Testing the harmonic approximation for a well between two plateaus

(a) A particle on the line has H = −d²/dx² + V with V = 9 tanh⁴x − 2 tanh³x + 20 tanh²x (ħ²/2m = 1). E₀ is its lowest energy. Let C be the estimate of E₀ from the harmonic approximation at the minimum of V. Prove or refute the claim E₀ ≥ C.
(b) As in (a), with V = 9 tanh⁴x − 9 tanh³x + 20 tanh²x.

Bounds are rounded outwards (lower ones down, upper ones up), and in the proof C is rounded towards E₀. Gaps and percentages come from the rounded numbers as printed.

(a) Put t = tanh x ∈ (−1, 1), so that t′ = 1 − t² and V = 9t⁴ − 2t³ + 20t², which tends to 31 on the left and 27 on the right.

V has its least value 0 at t = 0, where its second derivative in x is 40. So C = √20 = 2√5 > 4.472.

Take ψ = φ = sech⁴x, so that ψ′/φ = −4t. Averaging over the normalized φ², (n + 8)⟨tⁿ⁺¹⟩ = n⟨tⁿ⁻¹⟩, so ⟨t²⟩ = 1/9, ⟨t³⟩ = 0 and ⟨t⁴⟩ = 1/33. Then
  kinetic = ⟨16t²⟩ = 16/9
  potential = ⟨9t⁴ − 2t³ + 20t²⟩ = 3/11 + 20/9 = 247/99
and E₀ ≤ 16/9 + 247/99 = 47/11 < 4.273. That is less than C, so the claim is false.

A valid lower bound. For real W(x), integrating ‖ψ′ + Wψ‖² by parts gives H = A†A + U, with A = d/dx + W and U = V + W′ − W². As A†A ≥ 0, E₀ ≥ inf U, and a number lies under U if the difference can be written with no negative term. With W = bt³ + at, U = −b²t⁶ + (−2ab − 3b + 9)t⁴ − 2t³ + (−a² − a + 3b + 20)t² + a, and inf U is largest near a = 4.15 and b = 0.606. For W = 3t³/5 + 62t/15,
  W′ = −9t⁴/5 − 7t²/3 + 62/15 and W² = 9t⁶/25 + 124t⁴/25 + 3844t²/225
  U = −9t⁶/25 + 56t⁴/25 − 2t³ + 131t²/225 + 62/15
  U − 62/15 = −9t⁶/25 + 56t⁴/25 − 2t³ + 131t²/225 = (225/131)t²(t − 131/225)² + (9/25)t⁴(t + 1)(1 − t) + 532t⁴/3275 ≥ 0
so E₀ ≥ 62/15 > 4.133.

So 4.133 ≤ E₀ ≤ 4.273, a gap of 3.3% of the zero-point energy. Numerically (uncertified) E₀ ≈ 4.2442. On the same scale the lower bound misses it by 2.6%, and the upper by 0.68%. C ≈ 4.4721 lies above the numerical E₀ by 5.4% of that scale.

(b) Put t = tanh x ∈ (−1, 1), so that t′ = 1 − t² and V = 9t⁴ − 9t³ + 20t², which tends to 38 on the left and 20 on the right.

V has its least value 0 at t = 0, where its second derivative in x is 40. So C = √20 = 2√5 > 4.472.

Take ψ = φ = e^(x/3) (sech x)^(13/3), so that ψ′/φ = 1/3 − 13t/3. Averaging over the normalized φ², (n + 26/3)⟨tⁿ⁺¹⟩ = n⟨tⁿ⁻¹⟩ + (2/3)⟨tⁿ⟩, so ⟨t⟩ = 1/13, ⟨t²⟩ = 41/377, ⟨t³⟩ = 8/377 and ⟨t⁴⟩ = 11/377. Then
  kinetic = ⟨169t²/9 − 26t/9 + 1/9⟩ = 533/261 − 2/9 + 1/9 = 56/29
  potential = ⟨9t⁴ − 9t³ + 20t²⟩ = 99/377 − 72/377 + 820/377 = 847/377
and E₀ ≤ 56/29 + 847/377 = 1575/377 < 4.178. That is less than C, so the claim is false.

A valid lower bound. With W = kt² + bt + a, U = (9 − k²)t⁴ − (2bk + 2k + 9)t³ + (−2ak − b² − b + 20)t² + (2k − 2ab)t + b − a², and inf U is largest near a = −0.191, b = 4.16 and k = −0.701. For W = −4t²/5 + 41t/10 − 1/5,
  W′ = 8t³/5 − 41t²/10 − 8t/5 + 41/10 and W² = 16t⁴/25 − 164t³/25 + 1713t²/100 − 41t/25 + 1/25
  U = 209t⁴/25 − 21t³/25 − 123t²/100 + t/25 + 203/50
  U − 4 = (209/25)(t² − 21t/418 − 1/12)² + (81/700)(t − 7/54)² + 11639t²/438900 ≥ 0
so E₀ ≥ 4.

So 4.000 ≤ E₀ ≤ 4.178, a gap of 4.3% of the zero-point energy. Numerically (uncertified) E₀ ≈ 4.1655. On the same scale the lower bound misses it by 4.0%, and the upper by 0.30%. C ≈ 4.4721 lies above the numerical E₀ by 7.4% of that scale.